Bounds on the magnetization curve of the spin-1/2 Heisenberg antiferromagnet on the square-kagome lattice, J = (1/2, 1)

Spins 1/2 sit on the infinite square-kagome lattice (corner-sharing triangles around squares and octagons). Its 2D cell has six sites (A1, A2, B1 to B4), and B2(0,1) is B2 shifted by (0,1) cells. Each cell's twelve bonds form two symmetry classes:
class 1, J₁ = 1/2: A1–B1, A1–B2(0,1), A1–B3, A1–B4(0,1), A2–B1(−1,0), A2–B2(−1,0), A2–B3, A2–B4 (making a connected net)
class 2, J₂ = 1: B1–B2, B1–B3, B2–B4, B3–B4 (making squares)
H = Σ J Sᵢ·Sⱼ − h Σ Sᶻᵢ counts each bond once, with ħ = 1. Bound the ground-state energy per site e at every h ≥ 0, and the field h* at which all spins become polarized.

Decimal bounds and ranges are rounded outwards (lower ends down, upper ends up), the cone's coefficient of sin²θ up and its highest h down. Gaps and the trial energy's size come from the rounded bounds.

Let c₁, c₂ be the mean of ⟨S·S⟩ over each class, and m that of ⟨Sᶻ⟩, which by site letter is m = (1/3)m(A) + (2/3)m(B). Then e = (2/3)c₁ + (2/3)c₂ − hm. A piece with total spin T has Tᶻ ≤ T, so any rising line under its levels, plotted against T, is an operator inequality in Tᶻ. Averaged over the piece's symmetry copies, it holds for these means in any state. S₁, S₂, … are a piece's spins as listed, and a sum of spins shares its letter with its quantum number.

The bond A1–B1 has levels −3/4, 1/4 at T = 0, 1, so c₁ ≥ max[−3/4, m(A) + m(B) − 3/4].
The bond B1–B2 likewise gives c₂ ≥ max[−3/4, 2m(B) − 3/4].
(a) On the triangle {A1, B1, B3}, T = S₁+S₂+S₃ gives S₁·S₂ + S₁·S₃ + S₂·S₃ = (1/2)T(T+1) − 9/8. Its lowest level for each T is −3/4, 3/4 at T = 1/2, 3/2, and Tᶻ averages to m(A) + 2m(B). So
  2c₁ + c₂ ≥ max[−3/4, (3/2)m(A) + 3m(B) − 3/2].
(b) On the square {B1, B4, B2, B3} (opposite corners first), K = S₁+S₂, L = S₃+S₄ and T = K+L give K·L = (1/2)T(T+1) − (1/2)L(L+1) − (1/2)K(K+1). Its lowest level for each T is −2, −1, 1 at T = 0, 1, 2, and Tᶻ averages to 4m(B). So
  4c₂ ≥ max[−2, 4m(B) − 2, 8m(B) − 3].

Minimizing e under these, with c₁ ≤ 1/4, c₂ ≤ 1/4, |m(A)| ≤ 1/2 and |m(B)| ≤ 1/2, gives a broken line:
h | optimal c₁, c₂ | optimal m(A), m(B) | e ≥
0 to 2 | −1/8, −1/2 | 1/2, 0 | −5/12 − (1/6)h
2 to 5/2 | 1/8, −1/4 | 1/2, 1/4 | −1/12 − (1/3)h
above 5/2 | 1/4, 1/4 | 1/2, 1/2 | 1/3 − (1/2)h
As e is concave in h, and its slope is at least −1/2, only the corners need proof, each by a positive combination of the inequalities:
  h = 0: e = (1/3)(2c₁ + c₂) + (1/3)c₂ ≥ −1/4 − 1/6 = −5/12
  h = 2: e = (1/6)(−m(A)) + (1/6)(4c₁ + 2c₂ − 3m(A) − 6m(B)) + (1/3)(c₂ − m(B)) ≥ −1/12 − 1/2 − 1/6 = −3/4
  h = 5/2: e = (1/3)(−m(A)) + (1/3)(c₂ − 2m(B)) + (1/6)(4c₁ + 2c₂ − 3m(A) − 6m(B)) ≥ −1/6 − 1/4 − 1/2 = −11/12

Trial states give upper bounds. In the cone state the spins have azimuth 0° at A1, 0° at A2, 105° at B1, 255° at B2, 255° at B3, 105° at B4 in every cell, and one polar angle θ. So e ≤ −0.1874 sin²θ + (1/3) cos²θ − (1/2)h cos θ, which is least at cos θ ≈ 0.4801 h, up to 1.
State 1 has each class-2 square at its lowest level with T = Tᶻ = 0, and the other spins up: c₁ = 0, c₂ = −1/2 and m = 1/6, so e ≤ −1/3 − (1/6)h.
State 2 has each class-2 square at its lowest level with T = Tᶻ = 1, shared equally by its sites, and the other spins up: c₁ = 1/8, c₂ = −1/4 and m = 1/3, so e ≤ −1/12 − (1/3)h.
State 3 has all spins up: c₁ = 1/4, c₂ = 1/4 and m = 1/2, so e ≤ 1/3 − (1/2)h.

The pieces are added one at a time below. Gaps are relative to 0.333, the size of the trial energy at h = 0. The last column is what the inequalities allow once e is at most the trial energy, before that is rounded.
h | e ≥ from bonds | with (a) | with (b) | e ≤ | gap | m over its saturated value
0 | −1.000 | −0.500 | −0.417 | −0.333 (state 1) | 25% | ≤ 0.42
0.5 | −1.000 | −0.584 | −0.500 | −0.416 (state 1) | 25% | ≤ 0.45
1 | −1.000 | −0.667 | −0.584 | −0.500 (state 1) | 25% | 0.16 to 0.50
1.5 | −1.000 | −0.750 | −0.667 | −0.583 (state 1) | 25% | 0.22 to 0.67
2 | −1.000 | −0.834 | −0.750 | −0.750 (state 2) | 0% | 0.33 to 0.67

For 2 < h < 5/2 the lower bound meets state 2, which proves a magnetization plateau at m = 1/3, or 2/3 of saturation. Above h = 5/2 the lower bound equals the polarized state's energy, so h* ≤ 5/2 = 2.5. The cone is lower than that state up to h = 2.082. Small tilts εu, with u = 0, 0, −1, 1, 1, −1 on A1, A2, B1, B2, B3, B4, do better. As Σ(uᵢ − uⱼ)² is 8 and 16 by class, they change a cell's energy by ε²/2 times hΣSᵢuᵢ² − ΣJSᵢSⱼ(uᵢ − uⱼ)² = 2h − 5, which is negative for h < 5/2. So h* = 5/2 exactly.